Blume–Emery–Griffiths model on the tetragonal hyperhoneycomb net, with J₁, J₁′, J₂, K₁, h and D

The infinite tetragonal hyperhoneycomb net has sites (0,1,−1), (0,0,0), (0,0,2), (1,0,3), repeated with periods (2,0,0), (0,2,0) and (1,1,6), with metric R² = 3x² + 3y² + z². Each site has a spin S = 0 or ±1, and H = Σ J SᵢSⱼ + Σ K Sᵢ²Sⱼ² + Σ D Sᵢ² − Σ h Sᵢ, counting each pair once, with couplings labelled by symmetry class.

class | R² | example | pairs per site
1 | 4 | (0,1,−1) to (0,0,0), Δz = ±1 | 1
1′ | 4 | (0,0,0) to (0,0,2), Δz = ±2 | 1/2
2 | 12 | (0,0,0) to (1,0,3), Δz = ±3 | 2

Bound the ground-state energy per site, E₀, for (J₁, J₁′, J₂, K₁, h, D) = (12, −4, −5, −7, 19, 9), (12, 12, 4, 5, 18, −2) and (8, 8, 3, 6, 4, 2).

With spatial averages M = ⟨S⟩, Q = ⟨S²⟩, C = ⟨SᵢSⱼ⟩ and X = ⟨Sᵢ²Sⱼ²⟩, the energy per site is E = J₁C₁ + (1/2)J₁′C₁′ + 2J₂C₂ + K₁X₁ − hM + DQ. An inequality that holds in every state of a small cluster can be averaged over all the cluster's symmetry images. That makes it a linear constraint on these moments in any configuration, periodic or not. Below, a, b, c, … are the values on a cluster's sites, in order, and brackets give the classes of their pairs. Each step adds a constraint that the last optimum violates, and minimizes E again. The steps were picked from a wider search, with the final certificate known.

For (12, −4, −5, −7, 19, 9), E = −19M + 9Q + 12C₁ − 2C₁′ − 10C₂ − 7X₁. Term by term, E ≥ −50 at the moments (M, Q, C₁, C₁′, C₂, X₁) = (1, 0, −1, 1, 1, 1).
On the site a (0,0,0), the integer N = a has ⟨N⟩ = M and ⟨N²⟩ = Q, so N(N−1) ≥ 0 gives L₁ = −M + Q ≥ 0. It was −1 at the last optimum; now linear programming gives E ≥ −41 at (1, 1, −1, 1, 1, 1).
On (0,1,−1), (0,0,0) [in class 1], (a+b)(a+b−1) ≥ 0 gives L₂ = −M + Q + C₁ ≥ 0. It was −1; now E ≥ −29 at (1, 1, 0, 1, 1, 1).
On the sites of L₂, (a+b−1)(a+b−2) ≥ 0 gives L₃ = 1 − 3M + Q + C₁ ≥ 0. It was −1; now E ≥ −51/2 at (1/2, 1, −1/2, 1, 1, 1).
On the sites of L₂, −a − b + a² + b² + ab − a²b² ≥ 0 in all 3² states, so L₄ = −2M + 2Q + C₁ − X₁ ≥ 0. It was −1/2; now E ≥ −22 at (1/2, 1, −1/2, 1, 1, 1/2).
On the sites of L₂, −a² − b² + a²b² ≥ −1 in all 3² states, so L₅ = 1 − 2Q + X₁ ≥ 0. It was −1/2, but (0, 1, −1, 1, 1, 1) still reaches −22.
On the triangle a (0,1,−1), b (0,0,0), c (0,0,2) [ab in class 1; bc in 1′; ac in 2], (3a+b−2c)(3a+b−2c−1) ≥ 0 gives L₆ = −M + 7Q + 3C₁ − 2C₁′ − 6C₂ ≥ 0. It was −4; now E ≥ −18 at (4/5, 1, 3/5, 1, 1, 1).
The certificate is E + 18 = 9L₄ + 2L₅ + L₆ + 12(1 − Q) + 4(1 − C₂), in which no term is negative. From above, a search of periodic cells suggests S = −1 where z ≡ 0 mod 3; otherwise S = +1 (4-site cell). Per cell SᵢSⱼ sums to −4 over 4, −2 over 2 and 8 over 8 pairs, and the moments are (0, 1, −1, −1, 1, 1), so E₀ = −18.
Relative to the ordering energy (a uniformly random configuration’s energy minus this one’s), 26/9 + 18 = 188/9, the gap went 153%, 110%, 53%, 36%, 19%, 19%, 0, and dropping one constraint reopens it to 22% (L₄), 4.8% (L₅) or 19% (L₆).

For (12, 12, 4, 5, 18, −2), E = −18M − 2Q + 12C₁ + 6C₁′ + 8C₂ + 5X₁. With L₁ to L₆, E ≥ −24 at (1/2, 1/2, 0, −1, −1, 0).
On (0,0,0), (1,0,3) [in class 2], (a+b)(a+b−1) ≥ 0 gives L₇ = −M + Q + C₂ ≥ 0. It was −1; now E ≥ −23 at (0, 1, −1, −1, −1, 1).
On the sites of L₆, (a+b+c)(a+b+c−1) ≥ 0 gives L₈ = −3M + 3Q + 2C₁ + 2C₁′ + 2C₂ ≥ 0. It was −3; now E ≥ −14 at (0, 1, −1, 1/2, −1, 1).
On the sites of L₆, (3a+2b+2c)(3a+2b+2c−1) ≥ 0 gives L₉ = −7M + 17Q + 12C₁ + 8C₁′ + 12C₂ ≥ 0. It was −3; now E ≥ −223/17 at (3/17, 1, −11/17, 4/17, −14/17, 1).
On the sites of L₇, −a − b + ab ≥ −1 in all 3² states, so L₁₀ = 1 − 2M + C₂ ≥ 0. It was −3/17; now E ≥ −13 at (1/7, 1, −5/7, 1/7, −5/7, 1).
On the sites of L₆, a² + b² + ab + ac + bc − a²b² ≥ 0 in all 3³ states, so L₁₁ = 2Q + C₁ + C₁′ + C₂ − X₁ ≥ 0. It was −2/7; now E ≥ −491/39 at (7/39, 11/13, −25/39, 11/39, −25/39, 9/13).
On the sites of L₆, −2a − b − c + 2a² + 2ab + 2ac + bc ≥ −1 in all 3³ states, so L₁₂ = 1 − 4M + 2Q + 2C₁ + C₁′ + 2C₂ ≥ 0. It was −4/13; now E ≥ −12 at (1/6, 5/6, −2/3, 0, −1/3, 2/3).
The certificate is E + 12 = L₂ + 3L₄ + 10L₅ + L₈ + 2L₁₁ + 2L₁₂. Take S = 0 where z ≡ 0 mod 9; S = −1 for 2, 6; otherwise S = +1 (12-site cell). Per cell SᵢSⱼ sums to −8 over 12, 0 over 6 and −8 over 24 pairs, which matches the optimum, so E₀ = −12.
Relative to the ordering energy, 8/9 + 12 = 116/9, the gap went 93%, 85%, 16%, 8.7%, 7.8%, 4.6%, 0, and dropping one constraint reopens it to 0.86% (L₂), 7.8% (L₄), 47% (L₅), 7.8% (L₈), 5.7% (L₁₁) or 4.6% (L₁₂). For general couplings the multipliers are (2J₁ − J₁′ + 2K₁ − h + D)/2 on L₂, (J₁′ − 4J₂ − 2K₁ + h − D)/2 on L₄, (4J₁ + 3J₁′ − 8J₂ − 4K₁ + h − 5D)/6 on L₅, (3J₁′ + 2K₁ + h + D − 2J₁ − 8J₂)/6 on L₈, (2J₁ + 2J₂ − 2K₁ − h − D)/3 on L₁₁ and (4J₂ − J₁′)/2 on L₁₂. Varying J₁′ alone, the proof holds for 10 ≤ J₁′ ≤ 14. Below 10 the structure is beaten by S = −1 where z ≡ 0 mod 2; otherwise S = +1 (4-site cell), with moments (0, 1, −1, 1, −1, 1). Above 14 it is beaten by S = −1 where z ≡ 0, 5 mod 9; otherwise S = +1 (12-site cell), with moments (1/3, 1, −1/3, −1/3, −1/3, 1).

For (8, 8, 3, 6, 4, 2), E = −4M + 2Q + 8C₁ + 4C₁′ + 6C₂ + 6X₁. With L₁ to L₁₂, E ≥ −5 at (−1/2, 1/2, −1, 0, 0, 0).
On the sites of L₂, ab + a²b² ≥ 0 in all 3² states, so L₁₃ = C₁ + X₁ ≥ 0. It was −1; now E ≥ −29/9 at (−1/18, 1/2, 0, −5/18, −5/9, 0).
On the sites of L₆, a² + c² + ab + 2ac + bc ≥ 0 in all 3³ states, so L₁₄ = 2Q + C₁ + C₁′ + 2C₂ ≥ 0. It was −7/18; now E ≥ −26/9 at (1/9, 7/9, −5/9, 1/9, −5/9, 5/9).
On a cluster of 10 sites, optimized weights (not listed), checked on all 3¹⁰ states, give L₁₅ = 2 − 8M + 8Q + 6C₁ + 5C₁′ + 8C₂ − X₁ ≥ 0. It was −4/9; now E ≥ −14/5 at (2/15, 2/3, −1/3, 1/15, −8/15, 1/3).
The certificate is E + 14/5 = (12/5)L₅ + (4/5)L₈ + (19/5)L₁₃ + (7/5)L₁₄ + (1/5)L₁₅. Take S = −1 where z ≡ 0, 5, 11 mod 15; S = 0 for 2, 6, 9; otherwise S = +1 (20-site cell). Per cell SᵢSⱼ sums to −8 over 20, 0 over 10 and −20 over 40 pairs, and the moments are (1/10, 7/10, −2/5, 0, −1/2, 2/5), so E₀ = −14/5.
Relative to the ordering energy, 4 + 14/5 = 34/5, the gap went 32%, 6.2%, 1.3%, 0, and dropping one constraint reopens it to 34% (L₅), 8.1% (L₈), 32% (L₁₃), 6.2% (L₁₄) or 1.3% (L₁₅). The simpler choice of S = −1 where z ≡ 0, 5, 9, 14, 20 mod 24; S = 0 for 2, 6, 11, 15, 18; otherwise S = +1 (16-site cell) has moments (1/16, 11/16, −3/8, −1/8, −7/16, 3/8), so the certificate's nonzero term is L₁₅ = 1/4, and it lies (1/5)·(1/4) = 1/20 above the lower bound.

The searches whose results were kept took 1 s.